Spin-polarized electrons in the n = 1 Landau level at ν = 1/5 with Rytova–Keldysh repulsion: bounds in the thermodynamic limit

Spin-polarized electrons are restricted to the n = 1 Landau level of the infinite plane, at filling ν = 1/5. In units of the magnetic length ℓ and e²/ℓ, the potential's Fourier transform is 2πf(q)/q with f = 1/(1 + 5 q), the level's form factor is F(q) exp(−q²/4) with F = 1 − (1/2) q², and a uniform background cancels the q = 0 term. Bound e, the least energy per particle of a translation-invariant state.

Bounds are rounded outwards (lower ones down, upper ones up). Gaps come from the printed numbers.

A full level has the exchange energy −X, with X = ½∫ f F² exp(−q²/2) dq ≈ 0.149325 (rounded up), and uniform Hartree–Fock has e₀ = −νX ≈ −0.02987. Fourier components b_G of the local filling add Σ b_G² U(G)/(2ν), where U is the direct minus the exchange potential. These periodic states (the crystals are triangular), averaged over translations, bound e from above. Each shows its first shells with |b_G| > 0.002, with U at the unrounded G, and r collects the other shells and the rounding.
Stripes of wave number 1, G ≈ 1.00, 2.00, 3.00: e₀ + (5/2)·[2·0.187²·(−0.243) + 2·0.151²·(−0.236) + 2·0.101²·(−0.212) + r] ≤ −0.115, with r ≈ −0.002.
Electron crystal, G ≈ 1.20, 2.09, 2.41: e₀ + (5/2)·[6·0.139²·(−0.257) + 6·0.067²·(−0.234) + 6·0.047²·(−0.227) + r] ≤ −0.12962, with r ≈ −0.000799.
Two-electron bubbles, G ≈ 0.85, 1.48, 1.70: e₀ + (5/2)·[6·0.137²·(−0.212) + 6·0.053²·(−0.253) + 6·0.027²·(−0.245) + r] ≤ −0.116, with r ≈ −0.0054.
Three-electron bubbles, G ≈ 0.70, 1.20, 1.39: e₀ + (5/2)·[6·0.136²·(−0.136) + 6·0.050²·(−0.257) + 6·0.023²·(−0.256) + r] ≤ −0.095, with r ≈ −0.0064.

The pair projector on relative angular momentum m has the Fourier transform 4π L_m(q²) exp(−q²/2), with Laguerre's L_m. A positive-definite interaction costs at least its Hartree energy less its self-energy, which for that projector is ν − (−1)^m per particle. Pairs with even m don't occur, so their energies can be changed freely, and the others can be lowered. So add any pair energies w_m with w_m ≤ 0 for odd m and P(q) = f F² + 2q Σ w_m L_m(q²) ≥ 0 for q ≥ 0. Then e ≥ −X − (4/5) Σ_even w_m + (6/5) Σ_odd w_m.
With w₀, …, w₄ = −0.0162, −0.006, −0.0097, −0.0029, 0.0001, Σ w_m L_m(x) = −0.0347 + 0.0337 x − 0.0178 x²/2! + 0.0025 x³/3! + 0.0001 x⁴/4!, at x = q². An exact root count shows P ≥ 0, with local minima of 0.00017 at q ≈ 1.33 and 0.0019 at q ≈ 2.75. So e ≥ −0.149325 + (−4/5)·(−0.0258) + (6/5)·(−0.0089) ≥ −0.13937.
With w₀, …, w₆ = −0.0289, −0.0137, −0.0154, −0.0065, −0.0022, −0.0007, 0.0001, Σ w_m L_m(x) = −0.0673 + 0.0757 x − 0.0536 x²/2! + 0.0203 x³/3! − 0.0042 x⁴/4! + 0.0001 x⁵/5! + 0.0001 x⁶/6!, at x = q². An exact root count shows P ≥ 0, with local minima of 0.00015 at q ≈ 1.24 and 0.0021 at q ≈ 2.36. So e ≥ −0.149325 + (−4/5)·(−0.0464) + (6/5)·(−0.0209) ≥ −0.13729.

The table gives nearly the best such bound, with w_m to six places, as more m are used, so its rows are separate certificates that can beat the more coarsely rounded working above. It also describes the dual optimum (uncertified): the rings where P = 0, which carry all its structure factor, and its pairs per particle in each channel, which would be 2/5 without correlations.
m ≤ | e ≥ | gap | first rings, q | pairs, m = 1, 3, … | time
0 | −0.14933 | 20% | – | – | 40 ms
2 | −0.14933 | 20% | – | – | 0.1 s
4 | −0.13911 | 9.5% | 1.32, 2.75 | 0, 0 | 0.2 s
6 | −0.13683 | 7.2% | 1.24, 2.38, 3.71 | 0, 0, 0 | 0.4 s
8 | −0.13641 | 6.8% | 1.22, 2.27, 3.38 | 0, 0, 0, 6×10⁻⁵ | 0.3 s
12 | −0.13640 | 6.8% | 1.22, 2.26, 3.37 | 0, 0, 0, 0.05 | 0.3 s
20 | −0.13628 | 6.7% | 1.21, 2.17, 2.67 | 0, 0, 0, 0.42 | 0.5 s
32 | −0.13627 | 6.7% | 1.20, 2.05, 2.41 | 0, 0, 0, 0.48 | 1 s
So −0.13627 ≤ e ≤ −0.12962, with the lower bound from the row m ≤ 32, whose own certificate isn't printed. Gaps are shares of e₀ − (−0.12962) = 0.09975, and include the trial state's error.

Other fillings, with m ≤ 20:
ν | e ≥ | e ≤ | best state tried
1/6 | −0.13288 | −0.12745 | electron crystal
1/4 | −0.13944 | −0.13121 | electron crystal
1/3 | −0.14167 | −0.13208 | electron crystal
2/5 | −0.14286 | −0.13356 | two-electron bubbles
1/2 | −0.14446 | −0.13549 | two-electron bubbles